SU(4) electrons at fillings 1/3, 4/5 and 4/3 of bilayer graphene's N = 2 Landau level, with Yukawa repulsion

Electrons with four degenerate flavours on the infinite plane are confined to bilayer graphene's N = 2 Landau level, with ν particles per flux quantum. Lengths are in magnetic lengths ℓ, and energies in e²/ℓ. The pair potential is v(r) = exp(−0.2r)/r, with transform v̂(k) = 2π/√(k² + 0.04). The level's form factor is F = 1 − (1/2)x + (1/16)x², with x = k². We bound ε, the least interaction energy per particle less the uniform mean field, over all flavour states, in this projected model.

Bounds are rounded outwards: lower ones and their terms down, and upper ones (the trial states' energies) up. Gaps and percentages come from the printed numbers.

The guiding centres Rⱼ have a structure factor s = ⟨|Σⱼ exp(ik·Rⱼ)|²⟩/N ≥ 0, averaged over angles and without the mean density's peak. Write x = k² and [f] = ∫s f exp(−x/2) dx. A particle has on average aₘ = 2ν − 2(−1)ᵐ + [Lₘ] ≥ 0 partners of relative angular momentum m, with Laguerre's Lₘ(x). Swapping a pair's flavours gives −(−1)ᵐ, so the SU(4) generators' structure factor, also nonnegative, has moments [Lₘ]′ = 15/2 − (5/4)aₘ for even m and −15/2 + (3/4)aₘ for odd m. With U = (1 − (1/2)x + (1/16)x²)² v̂/(4π), ε = ε₀ + [U]/2, where ε₀ = −½∫U exp(−x/2) dx = −0.29306, rounded down. Since s ≥ 0, any W ≤ U has [W] ≤ [U], and any Y ≥ 0 has [Y] ≥ 0. A certificate is a W whose moment the constraints bound from below. Interval arithmetic proves each inequality for all x > 0.

ν = 1/3.
W = 0.094375L₀ + 0.0489L₁ + 0.0311L₂ + 0.0116L₄ + 0.0009L₅ = 0.186875 − 0.162x + 0.1097x²/2 − 0.0554x³/6 + 0.0161x⁴/24 − 0.0009x⁵/120 ≤ U
Y = 0.0001L₀ ≥ 0

x | 0.5 | 1 | 2.4 | 2.6 | 4 | 7.7 | 9.4 | 15
U | 0.3988 | 0.1551 | 0.0082 | 0.0046 | 0 | 0.1316 | 0.5405 | 7.374
W | 0.1185 | 0.0712 | 0.0080 | 0.0039 | −0.0104 | 0.1314 | 0.5287 | 7.201
Y | 0.0001 | 0.0001 | 0.0001 | 0.0001 | 0.0001 | 0.0001 | 0.0001 | 0.0001

So [W] − [Y]′ = 0.1738 − 0.37375ν + 0.0945a₀ + 0.0489a₁ + 0.0311a₂ + 0.0116a₄ + 0.0009a₅, and ε ≥ −0.29306 + 0.02460 = −0.26846.

ν = 4/5. No short certificate was found that gains much.

ν = 4/3. No short certificate was found that gains much.

Upper bounds come from Hartree–Fock states with full flavours and one partly filled. Uniform occupation f of a flavour gives its particles fε₀. Two crystals that converged poorly, and one with nearly the same aₘ as another, are left out.

State | ν = 1/3 | ν = 4/5 | ν = 4/3
uniform occupation | −0.0976 | −0.2344 | −0.2442
stripes | −0.2104 (period 4.5) | −0.2633 (period 5.2) | −0.2724 (period 4.5)
triangular Wigner crystal | −0.2339 | −0.2719 (of holes) | −0.2782
triangular crystal of 2-particle bubbles | −0.2045 | −0.2534 (of holes) | −0.2709
triangular crystal of 3-particle bubbles | −0.1638 | – | −0.2607

Optimized lower bounds follow, first from the pair constraints up to a given m, and last with one group of them left out.

Constraints | ν = 1/3 | ν = 4/5 | ν = 4/3 | Time
s ≥ 0 alone | −0.2931 | −0.2931 | −0.2931 | –
m ≤ 1 | −0.2924 | −0.2931 | −0.2931 | 0.03 s
m ≤ 3 | −0.2809 | −0.2931 | −0.2931 | 0.07 s
m ≤ 5 | −0.2679 | −0.2931 | −0.2931 | 0.05 s
m ≤ 7 | −0.2679 | −0.2929 | −0.2931 | 0.07 s
m ≤ 11 | −0.2677 | −0.2928 | −0.2931 | 0.1 s
m ≤ 15 | −0.2672 | −0.2928 | −0.2931 | 0.2 s
m ≤ 19 | −0.2672 | −0.2928 | −0.2931 | 0.2 s
m ≤ 18 without aₘ ≥ 0 | −0.2931 | −0.2931 | −0.2931 | –
m ≤ 19 without the flavour channel | −0.2672 | −0.2928 | −0.2931 | –

With gaps relative to the best trial energy:
At ν = 1/3, −0.2672 ≤ ε ≤ −0.2339 (14%); at maximal polarization, the pair constraints of the one partly filled flavour give ε ≥ −0.2655.
At ν = 4/5, −0.2928 ≤ ε ≤ −0.2719 (7.7%); at maximal polarization, the pair constraints of the one partly filled flavour give ε ≥ −0.2764.
At ν = 4/3, −0.2931 ≤ ε ≤ −0.2782 (5.4%); at maximal polarization, the pair constraints of the one partly filled flavour give ε ≥ −0.2862.

The first amplitudes at the relaxations' optima are uncertified, and 0 means under 0.0005. They're left out for ν = 4/5 and ν = 4/3.

m | 0 | 1 | 2 | 3 | 4 | 5 | 6 | 7
pseudopotential Vₘ | 0.453 | 0.321 | 0.242 | 0.165 | 0.143 | 0.107 | 0.0874 | 0.0737
ν = 1/3: aₘ with pair constraints | 0 | 0 | 0 | 1.16 | 0 | 0 | 5.52 | 0
in the best trial state | 0 | 0.28 | 0 | 1.40 | 0 | 2.08 | 0 | 1.52